Combining N-representability conditions on a budget: 7 electrons in 7 orbitals of the propargyl radical with its C1–C2 bond stretched to 2.25 Å

The propargyl radical (C₃H₃, SMILES C#C[CH2], with its heavy atoms numbered from the left), with its C1–C2 bond stretched from 1.22 to 2.25 Å. It lies in the yz plane. Bond lengths in Å: C1–H4 1.05. We keep 7 electrons in 7 localized ROHF/cc-pVDZ orbitals of the doublet, and freeze the other 14. Filled in the mean field: 1 = σ(C1–H4), 2 = σ(C1–C2), 3 = πy(C1–C2). Half filled: 4 = px(C1). Empty: 5 = πy*(C1–C2), 6 = σ*(C1–C2), 7 = σ*(C1–H4).

H = Σ h_pq E_pq + ½ Σ (pq|rs)(E_pq E_rs − δ_qr E_ps), where E_pq = a_p†a_q + b_p†b_q, and a and b annihilate up and down electrons. Our bounds are for this finite model, defined by these rounded integrals, with h_pq = h_qp, (pq|rs) = (qp|rs) = (rs|pq) and all others zero. Repulsion integrals under 15 were replaced by their mean field. All energies are in millihartree.
h11 = −3278, h22 = −2664, h33 = −2593, h44 = −2789, h55 = −2048, h66 = −2798, h77 = −2206, h12 = −19, h16 = 31, h17 = −309, h26 = −313, h27 = −2, h35 = −306, h67 = −96
(11|11) = 649, (11|22) = 272, (11|33) = 441, (11|44) = 511, (11|55) = 244, (11|66) = 444, (11|77) = 605, (22|22) = 554, (22|33) = 335, (22|44) = 315, (22|55) = 468, (22|66) = 466, (22|77) = 248, (33|33) = 435, (33|44) = 438, (33|55) = 307, (33|66) = 452, (33|77) = 389, (44|44) = 552, (44|55) = 268, (44|66) = 491, (44|77) = 448, (55|55) = 518, (55|66) = 381, (55|77) = 222, (66|66) = 620, (66|77) = 387, (77|77) = 648
(13|13) = 61, (14|14) = 78, (16|16) = 45, (17|17) = 131, (23|23) = 25, (25|25) = 57, (26|26) = 121, (34|34) = 22, (35|35) = 85, (36|36) = 28, (37|37) = 25, (46|46) = 33, (47|47) = 34, (56|56) = 23, (67|67) = 16
(11|12) = −32, (11|16) = −72, (11|17) = 30, (11|26) = 96, (11|27) = 33, (11|35) = 120, (11|67) = −48, (22|12) = 20, (22|16) = 34, (22|17) = 37, (22|26) = −83, (22|27) = −43, (22|35) = −56, (33|17) = 80, (33|26) = 66, (33|35) = 81, (33|67) = −20, (44|17) = 100, (44|26) = 103, (44|35) = 103, (44|67) = −30, (55|16) = 17, (55|17) = 37, (55|26) = −93, (55|27) = −34, (55|35) = −84, (66|12) = 28, (66|16) = 35, (66|17) = 94, (66|26) = 73, (66|27) = −20, (66|35) = 56, (66|67) = −25, (77|12) = −40, (77|16) = −63, (77|17) = −46, (77|26) = 78, (77|27) = 47, (77|35) = 101, (77|67) = −40
(12|16) = 22, (12|17) = 20, (13|15) = 29, (13|23) = 16, (13|36) = 17, (13|37) = 33, (13|57) = 18, (14|24) = 16, (14|46) = 20, (14|47) = 44, (15|37) = 16, (16|67) = 16, (17|26) = 26, (17|27) = −23, (17|35) = 30, (17|67) = −19, (23|25) = −25, (23|56) = 21, (24|46) = 18, (25|56) = −28, (26|27) = 19, (26|35) = 79, (26|67) = −20, (27|35) = 17, (35|67) = −17

What is the best lower bound on the energy E of the lowest doublet that we can find, if the conditions that we add to P, Q and G may cost 3000 in all? The variational 2-RDM (two-electron reduced density matrix) lower bound, or bootstrap, is a semidefinite program. Its unknowns are the one- and two-body moments (expectation values), and it minimizes ⟨H⟩ under conditions that the true state meets. The moments that it finds, the minimizer, need not be those of any state. They can be taken real, and averaged over spin rotations and the changes of orbitals' signs that leave H unchanged. For an open shell, averaging over rotations makes the program smaller but the bound weaker. We start with the sum rules ⟨N⟩ = 7, ⟨E_pq N⟩ = 7⟨E_pq⟩ and ⟨S²⟩ = ¾, and with ⟨O†O⟩ ≥ 0 for every O that removes two electrons (the P condition), adds two (Q) or moves one (G).

For orbital 1, say, α1 = a1†a1, β1 = b1†b1, α1′ = 1 − α1, n1 = E11, m1 = 2 − n1, q1 = n1 − 1, S1 is its spin, and z1 and s1 project on zero and single occupation. A configuration lists the number of electrons in each orbital. The upper bound comes from a trial state, here the lowest doublet eigenvector, at −11927.889. Its main configurations, with their weights rounded down, are 2221000 43.2%, 2211100 17.5%, 2111110 12.3%, 2201020 7.9%, 2201011 4.7%, 2121010 4.2%. Numbers are computed in floating point unless they are called proved. Proved bounds are rounded outwards. Unproved energies and gains can be off by 1 in their last digit, as we round them so that they add up. Working uses the printed numbers, an expectation value given without working uses the unrounded moments, and a 0 may be a small number rounded.

P, Q and G give −11977.402, which leaves a gap of 49.513. We show a few of the moments, rounded, in units of 10⁻³. We mostly pick ones that differ a lot from the trial state's, or that a test below depends on.
moment | meaning | trial state | minimizer
n5 | electrons in πy*(C1–C2) | 406 | 365
q4 | excess electrons in px(C1) | 0 | −118
s4 | px(C1) singly occupied | 1000 | 862
z2 | σ(C1–C2) empty | 19 | 39
S2·S4 | spin correlation of σ(C1–C2) and px(C1) | −62 | −143
S4·S5 | spin correlation of px(C1) and πy*(C1–C2) | −118 | −213
E76 | an electron from σ*(C1–C2) to σ*(C1–H4) | 189 | 264
Against the trial state, the minimizer changes the terms of H that move no electrons by +24.44. Among the others, it saves most on moving an electron from σ*(C1–C2) to σ*(C1–H4) (−36.62), then an electron from σ(C1–H4) to σ*(C1–H4) (−12.54).

Erdahl's T1 condition is ⟨O†O + OO†⟩ ≥ 0 for any sum O of products of three annihilators. The three-body terms cancel. T2 is like T1, but for products of a creator followed by two annihilators. The negative eigenvalues of the whole T1 matrix, over spin orbitals, add up to −1407 in those units, with most weight on products of the orbitals 235 (8%), 256 (8%), 345 (7%) and 346 (6%). Those of T2 add up to −5478, led by 5†45 (4%), 4†25 (4%), 2†24 (3%) and 5†35 (3%).

To find the numbered tests, we scan thousands of simple inequalities at the minimizer, and pick a few that it breaks, favouring short ones with a large estimated gain.

(1) While σ(C1–C2) holds one electron, the other orbitals have spin 0 or 1, to make ½ in all. Then S2·S = ½(S² + S2² − (S − S2)²) is ¾ or −¼. So S2·S ≥ −¼ s2.
⟨S2·S⟩ = ⟨¾ s2 + S1·S2 + S2·S3 + S2·S4 + S2·S5 + S2·S6 + S2·S7⟩ = ¾(155) + 1 + (−62) + (−143) + 43 + (−80) + (−13) ≈ −138
⟨¼ s2 + S2·S⟩ = ¼(155) + (−138) ≈ −99, which is impossible. The trial state gives 9.

(2) The spin of σ(C1–C2) can't pair fully with px(C1) and σ*(C1–C2) at once. They have spin j ≤ 1, and its product with a spin ½ is at least −(j + 1)/2. So S2·(S4 + S6) ≥ −s2.
⟨s2 + S2·S4 + S2·S6⟩ = 155 + (−143) + (−80) = −68, which is impossible. The trial state gives 44.

(3) W = 2 S4·S5 + S3·S5 vanishes unless πy*(C1–C2) has an unpaired electron. If only orbital 4 has one too, W ≥ −3/2, and if only 3 has, W ≥ −¾. If both have, W is ¾ in the quartet and −¾ ± ½√3 in the doublets. So, rounding down, W ≥ −(13/8) s5.
⟨(13/8) s5 + 2 S4·S5 + S3·S5⟩ = (13/8)(255) + 2(−213) + (−124) ≈ −136, which is impossible. The trial state gives 124.

(4) Let T = S1 + S2, the spin of σ(C1–H4) and σ(C1–C2), and R = S − T. They must couple to spin ½, so T·S = ½(S² + T² − R²) is 0 if T² = 0, and otherwise has these ranges: T² = ¾, −¼ to ¾; T² = 2, −½ to 1. So T² + 3 T·S ≥ 0.
⟨T²⟩ = ⟨¾ s1 + ¾ s2 + 2 S1·S2⟩ = ¾(10) + ¾(155) + 2(1) ≈ 126
⟨T·R⟩ = ⟨S1·S3 + S1·S4 + S1·S5 + S1·S6 + S1·S7 + S2·S3 + S2·S4 + S2·S5 + S2·S6 + S2·S7⟩ = −8 + 0 + (−5) + (−11) + (−2) + (−62) + (−143) + 43 + (−80) + (−13) = −281
With T·S = T² + T·R, ⟨T² + 3 T·S⟩ = ⟨4 T² + 3 T·R⟩ = 4(126) + 3(−281) = −339, which is impossible. The trial state gives 60.

Braces limit O to some orbitals. Three sets in braces give the orbitals for each of O's three factors. We can ask that a few orbitals have a positive reduced density matrix, with only the electron numbers and spins that the other orbitals can complete. Its higher moments are new unknowns, shared with any other condition on those orbitals.
A condition's cost is its number of Lagrange multipliers: one for an equation or inequality, and r(r + 1)/2 for each spin block with r rows, which makes 3724 for P, Q and G. Its least eigenvalue is that of its matrix at the current minimizer, in the moments' units, with a row for each distinct product of operators. Its gain is the rise in the bound when we add it and solve again. A density matrix has a row for each allowed state. Higher moments are chosen to make the least eigenvalue as large as possible, even where kept conditions share them.
These are the candidates, each tried on its own. Some come from the tests. The others are of types drawn at random, with any orbitals picked from many choices for a large estimated gain, at this minimizer or at the one with another candidate added.
condition | cost | least eigenvalue | gain
(a) (1) for every choice of orbitals | 7 | – | 7.234
(b) (3) for every choice of orbitals | 210 | – | 3.027
(c) T2 on {2,3,5,6}†{4}{1,2,5} | 378 | −58 | 5.060
(d) T1 on {2,3,4,5,6} | 875 | −49 | 5.543
(e) T1 on {2,3,5,6,7} | 875 | −44 | 7.280
(f) density matrix of {1,2,6,7} | 943 | −0.41 | 11.268
(g) T1 on {1,2,3}{3,5,6,7}{2,3,5,6,7} | 1786 | −48 | 10.928
(h) T1 on {2,3,6}{3,4,5,6}{2,3,4,5,7} | 1901 | −48 | 8.208

Do the gains add? We try some pairs.
conditions | cost | sum of their gains | gain together
(a) and (c) | 385 | 12.294 | 8.067
(a) and (d) | 882 | 12.777 | 11.859
(b) and (f) | 1153 | 14.295 | 14.723
(b) and (h) | 2111 | 11.235 | 10.217
(c) and (d) | 1253 | 10.603 | 8.422
(c) and (e) | 1253 | 12.340 | 10.046
(d) and (e) | 1750 | 12.823 | 8.402
(d) and (f) | 1818 | 16.811 | 16.859
(d) and (g) | 2661 | 16.471 | 12.752
(e) and (f) | 1818 | 18.548 | 16.695
(f) and (h) | 2844 | 19.476 | 18.128
(g) and (h) | 3687 | 19.136 | 13.234
Of these pairs, (g) and (h) overlap most, by 5.902. (b) and (f) help each other most, by 0.428.

These are all the combinations that fit the budget and leave no room for another candidate.
conditions | cost | sum of their gains | gain together
(a), (b), (c), (d) and (e) | 2345 | 28.144 | 15.324
(a), (b), (c), (d) and (f) | 2413 | 32.132 | 23.434
(a), (b), (c), (e) and (f) | 2413 | 33.869 | 23.313
(a), (b), (c) and (g) | 2381 | 26.249 | 17.285
(a), (b), (c) and (h) | 2496 | 23.529 | 15.317
(a), (b), (d), (e) and (f) | 2910 | 34.352 | 24.786
(a), (b), (d) and (g) | 2878 | 26.732 | 18.594
(a), (b), (d) and (h) | 2993 | 24.012 | 15.193
(a), (b), (e) and (g) | 2878 | 28.469 | 18.140
(a), (b), (e) and (h) | 2993 | 25.749 | 15.622
(a), (b), (f) and (g) | 2946 | 32.457 | 24.951
(a), (f) and (h) | 2851 | 26.710 | 24.661
We keep (a), (b), (f) and (g). Adding up the separate gains would have chosen (a), (b), (d), (e) and (f), and lost 0.165.

The gap is now 24.562. What is still wrong with the minimizer?
moment | meaning | trial state | minimizer
m3 | holes in πy(C1–C2) | 671 | 680
q4 | excess electrons in px(C1) | 0 | −126
s4 | px(C1) singly occupied | 1000 | 816
S3·S4 | spin correlation of πy(C1–C2) and px(C1) | 76 | 159
E76 | an electron from σ*(C1–C2) to σ*(C1–H4) | 189 | 241
Against the trial state, the minimizer changes the terms of H that move no electrons by +36.08. Among the others, it saves most on moving an electron from σ*(C1–C2) to σ*(C1–H4) (−23.97), then an electron from σ(C1–C2) to σ*(C1–C2) (−12.53), then an electron from σ(C1–H4) to σ*(C1–H4) (−8.19).

The negative eigenvalues of T1 add up to −555, led by 345 (19%), 346 (15%), 234 (8%) and 344 (5%). Those of T2 add up to −1799, led by 3†34 (9%), 4†35 (6%), 2†26 (4%) and 2†34 (3%).

(5) The spin of px(C1) can couple to πy(C1–C2) only while that holds one electron, and S3·S4 is −¾ in a singlet and ¼ in a triplet. So S3·S4 ≤ ¼ s3.
⟨¼ s3 − S3·S4⟩ = ¼(359) − 159 ≈ −69, which is impossible. The trial state gives 6.8.

(6) This tests the amplitude for moving two electrons from px(C1) to πy(C1–C2) and πy*(C1–C2) with the T2 operators u = a4†a3a5, v = b4†b3a5 and w = b3†a3b4, writing (u,v) for ⟨u†v + vu†⟩.
(u,u) = ⟨α3α4′α5 + α3′α4α5′⟩ = ⟨¼ m3 + ¼ n5 + ¼ m3q4 − ¼ m3n5 − ¼ q4n5 − ⅓ S3·S4 + ⅓ S3·S5 − ⅓ S4·S5⟩ = ¼(680) + ¼(427) + ¼(45) − ¼(599) − ¼(17) − ⅓(159) + ⅓(−140) − ⅓(−183) ≈ 95
(v,v) = ⟨β3β4′α5 + β3′β4α5′⟩ = ⟨¼ m3 + ¼ n5 + ¼ m3q4 − ¼ m3n5 − ¼ q4n5 − ⅓ S3·S4 − ⅓ S3·S5 + ⅓ S4·S5⟩ = ¼(680) + ¼(427) + ¼(45) − ¼(599) − ¼(17) − ⅓(159) − ⅓(−140) + ⅓(−183) ≈ 67
(w,w) = ⟨α3β3′β4 + α3′β3β4′⟩ = ⟨½ m3 − z3 − ⅔ S3·S4⟩ = ½(680) − 160 − ⅔(159) = 74
(u,v) = ⟨a3†b4†b3a4⟩ = ⟨−⅔ S3·S4⟩ = −⅔(159) = −106
(u,w) = ⟨a5†b3†b4a4⟩ = ⟨½ E34E54⟩ = ½(68) = 34
(v,w) = 0
For O = 2u + 2v − w, (O,O) = 4(95) + 4(67) + 74 + 8(−106) − 4(34) − 4(0) = −262, which is impossible. The trial state gives 705.

T2′ extends T2 by letting each of its two squares add its own single annihilators, on any of the same orbitals, to O.
Leaving out each addition in turn would lose 4.206, 0.000, 7.674 and 6.706. So (3) for every choice of orbitals could now be dropped. For comparison, P, Q and G would leave 30.172 with all of T1 at a cost of 6958, or 5.287 with all of T2′ at a cost of 74781.

For the member of the multiplet with Sz = S, which S₊ annihilates, instead of the average over rotations, P, Q and G alone would cost 10675 and leave an energy gap of 27.366.

For the conditions that we kept, the Lagrange multipliers write H as a constant plus terms with nonnegative expectation values (a sum-of-squares certificate, too long to print). Rounding them and the trial state, checking in exact arithmetic and rounding the result outwards proves −11952.452 ≤ E ≤ −11927.889.
Evaluating the certificate in the trial state shows where the remaining gap is, rounded so as to add up: 1.313 in P, 2.230 in Q, 12.461 in G, 1.177 in (1) for every choice of orbitals, 1.822 in the density matrix of {1,2,6,7} and 5.559 in T1 on {1,2,3}{3,5,6,7}{2,3,5,6,7}. The other condition has under 0.001.